A characteristic polynomial for the spin-3/2 XXZ model on a triangle

The bonds ⟨ij⟩ are 1–2, 1–3, 2–3. H = Σ J [Δ SᵢᶻSⱼᶻ − SᵢˣSⱼˣ − SᵢʸSⱼʸ], in the sector whose total Sᶻ is N below its maximum. Enclose the lowest eigenvalue E₀ for
  (a) N = 3; J = 4; Δ = 1
  (b) N = 3; J = 4; Δ = 4
  (c) N = 3; J = 4; Δ = 0

Bounds are rounded outwards (lower ones down, upper ones up). Percentages come from the rounded numbers as printed.

(a) Label each site by its number m of steps down from Sᶻ = 3/2, and write each coefficient as ψ times the root of the product of the binomial coefficients C(3, m). No off-diagonal element is positive, so by Perron–Frobenius some ground state is nonnegative and has every symmetry. Up to the site permutations (1 2 3) and (1 2), the amplitudes (with their weights) are ψ₁ on 300 (3), ψ₂ on 210 (54), ψ₃ on 111 (27). The weight w counts the configurations that share an amplitude, times that product. H is symmetric for the squared norm Σ wψ², and ⟨H⟩ = Σ wψ(Hψ)/Σ wψ². On the amplitudes, H acts as
  (Hψ)₁ = −9ψ₁ − 36ψ₂
  (Hψ)₂ = −2ψ₁ − 15ψ₂ − 12ψ₃
  (Hψ)₃ = −24ψ₂ + 3ψ₃
The sums of the principal minors, size by size, are −9 − 15 + 3 = −21; 63 − 27 − 333 = −297; 2781. So q(x) = det(x − H) = x³ + 21x² − 297x − 2781.

Expand about a whole number just below the spectrum: q(−29 + u) = u³ − 66u² + 1008u − 896. The roots u are real because H is Hermitian, and positive because the signs alternate. With cₖ the coefficient of uᵏ, Σ 1/u = −c₁/c₀ and Σ 1/u² = (c₁² − 2c₀c₂)/c₀², and each sum exceeds the term of the lowest root. Σ 1/u = 9/8 gives E₀ ≥ −28.1112 (Newton's step), and Σ 1/u² = (1008² − 2·896·66)/896² gives E₀ ≥ −29 + 896/√897792 ≥ −28.0544. The quotient of the sums is a weighted mean of the roots, so E₀ ≤ −29 + 1008·896/897792 ≤ −27.9940. The trial state ψ = (7, 4, 3) has Hψ = (−207, −110, −87) and ⟨H⟩ = (−4347 − 23760 − 7047)/(147 + 864 + 243) = −5859/209 ≤ −28.0334.

Hence −28.0544 ≤ E₀ ≤ −28.0334, a gap of 0.11% of the trial energy's depth below the best unsymmetrized configuration (at −9). Numerically (uncertified) E₀ ≈ −28.0533, so the upper bound has 95% of the slack.

(b) Now
  (Hψ)₁ = −36ψ₁ − 36ψ₂
  (Hψ)₂ = −2ψ₁ − 18ψ₂ − 12ψ₃
  (Hψ)₃ = −24ψ₂ + 12ψ₃
The minors add to −36 − 18 + 12 = −42; 576 − 432 − 504 = −360; 17280. So q(x) = x³ + 42x² − 360x − 17280.

Now q(−41 + u) = u³ − 81u² + 1239u − 839. Σ 1/u = 1239/839 gives E₀ ≥ −40.3229, and Σ 1/u² = (1239² − 2·839·81)/839² gives E₀ ≥ −41 + 839/√1399203 ≥ −40.2908. Their quotient gives E₀ ≤ −41 + 1239·839/1399203 ≤ −40.2570. The trial state ψ = (9, 1, 0) has Hψ = (−360, −36, −24) and ⟨H⟩ = (−9720 − 1944)/(243 + 54) = −432/11 ≤ −39.2727.

Hence −40.2908 ≤ E₀ ≤ −40.2570, a gap of 0.79% of the upper bound's depth below the best unsymmetrized configuration (at −36). Numerically E₀ ≈ −40.2902, so the upper bound has 98% of the slack.

(c) Now
  (Hψ)₁ = −36ψ₂
  (Hψ)₂ = −2ψ₁ − 14ψ₂ − 12ψ₃
  (Hψ)₃ = −24ψ₂
The minors add to −14; −72 − 288 = −360; 0. So q(x) = x³ + 14x² − 360x = x(x² + 14x − 360). The lowest root is E₀ = −7 − √409 ≈ −27.2237.